Is there a gap in a qutrit chain with the moves 10 ↔ 20, 11 ↔ 22 and 12 ↔ 21?

Each site of an infinite chain has the states |0⟩, |1⟩, |2⟩, and H = Σhᵢ, where hᵢ acts on 2 consecutive sites as 3P₁ + P₂ + P₃ + P₄, with orthogonal projectors on
P₁: 3|10⟩ − 2|20⟩
P₂: 3|11⟩ − |22⟩
P₃: 2|12⟩ + 3|21⟩
P₄: |02⟩
Bound Δ, the infimum of the positive spectrum over all finite defects and domain walls between zero-energy states.

All bounds are rounded outwards (lower ones down, upper ones up). The percentage width comes from the printed bounds, as does the percentage after “at least”, which is rounded down.

The moves conserve the count N(1) + N(2). Up to period 3, the repeating pattern on which no term acts is 0.

Upper bounds. H maps a finite defect in such patterns only to other shapes and positions of it, and any positive level among these is at least Δ. A search of hundreds of defects for low levels gave these examples:
- …000 1 000… and …000 2 000… form a closed class, which stays in place. On it 13H = [[27,−18], [−18,25]]. Here the lowest level is (26 − 5√13)/13 ≤ 0.6133.
- …000 11 000…, …000 22 000…, …000 12 000… and …000 21 000… form a closed class, which stays in place. On it 130H = [[387,−39,−180,0], [−39,263,0,−180], [−180,0,160,60], [0,−180,60,490]]. Here the lowest level is at most 0.4174.
- …000 111 000… belongs to a closed class of 8 shapes, which stays in place. Here the lowest level is at most 0.4086.

On 3 sites, h₁+h₂ splits the strings on which it acts into connected classes:
002: 1
010 020: [[27,−18], [−18,25]]/13, characteristic polynomial 13x² − 52x + 27, eigenvalues (26 − 5√13)/13, (26 + 5√13)/13
011 022: [[9,−3], [−3,11]]/10, characteristic polynomial 10x² − 20x + 9, eigenvalues (10 − √10)/10, (10 + √10)/10
012 021: [[4,6], [6,22]]/13, characteristic polynomial 13x² − 26x + 4, eigenvalues (13 − 3√13)/13, (13 + 3√13)/13
100 200 (and 1 more with this spectrum): [[27,−18], [−18,12]]/13, eigenvalues 0, 3
102 202: [[40,−18], [−18,25]]/13, eigenvalues 1, 4
110 120 210 220: [[387,−180,0,−39], [−180,160,60,0], [0,60,360,−180], [−39,0,−180,133]]/130, eigenvalues 0.204, 0.432, 3.57, 3.80
111 122 212 221 (and 1 more with this spectrum): [[234,−39,0,−39], [−39,53,60,0], [0,60,130,60], [−39,0,60,103]]/130, characteristic polynomial 16900x⁴ − 67600x³ + 82421x² − 29642x + 225, eigenvalues 0.00776, 0.628, 1.37, 1.99

Lower bounds. Let εₘ be the least nonzero level of m consecutive terms with open ends. Terms more than 1 apart commute, so their products are ≥ 0, and ‖h‖ ≤ 3. Squaring the block and adding its translates, as Knabe did, then gives Δ ≥ (mεₘ − 3)/(m − 1), which no length below makes positive. More flexibly, a semidefinite program makes Σᵢⱼhᵢhⱼ/(m − |i − j|) − γΣhᵢ/m + Y⊗1 − 1⊗Y ≥ 0 on the block, where Y acts on the excited states of m − 1 terms, within each class of strings that they connect. Over all translates Y cancels and only distant products are missing, so H² ≥ γH and Δ ≥ γ.
m | largest matrix | εₘ ≥ | in the class of | unknowns in Y | γ | seconds
2 | 4 | 0.00775 | 111 | 4 | fails (≈ −0.98) | 0.03
3 | 8 | 0.0187 | 1111 | 45 | 0.0449 | 0.1
4 | 16 | 0.0311 | 11111 | 222 | 0.0736 | 0.3
5 | 32 | 0.0441 | 111111 | 1053 | 0.101 | 1
6 | 64 | 0.0574 | 1111111 | 5046 | 0.130 | 39
7 | 128 | 0.0708 | 11111111 | – | not run | 0.6

What mattered at m = 5. Each version of that inequality is limited by a worst block state (uncertified), whose products at distance 0, 1, … add up to about the best γ, in units of its energy. With Y = 0 it has 11, 25, 28, 25, 11% of its energy on successive terms (averaged over degenerate states), whereas Y forces equal shares.
version | % of its energy in the leading parts of h | products by distance | γ
Y = 0 | P₃: 76, P₂: 24 | 1.000, −1.208, 0.009, 0.011, 0.004 | none
no products beyond distance 1 | P₃: 93, P₂: 7 | 1.0000, −0.9594 | 0.0405
full | P₃: 94, P₂: 6 | 1.000, −0.955, 0.016, 0.025, 0.016 | 0.101

So 0.130 ≤ Δ ≤ 0.4086, a width of 68% of the upper bound. The level ε₇ ≤ 0.0709, with 7, 16, 18, 18, 18, 16, 7% of its energy on successive terms (averaged over its degenerate states), lies at least 45% below Δ: the ends put it inside the bulk gap.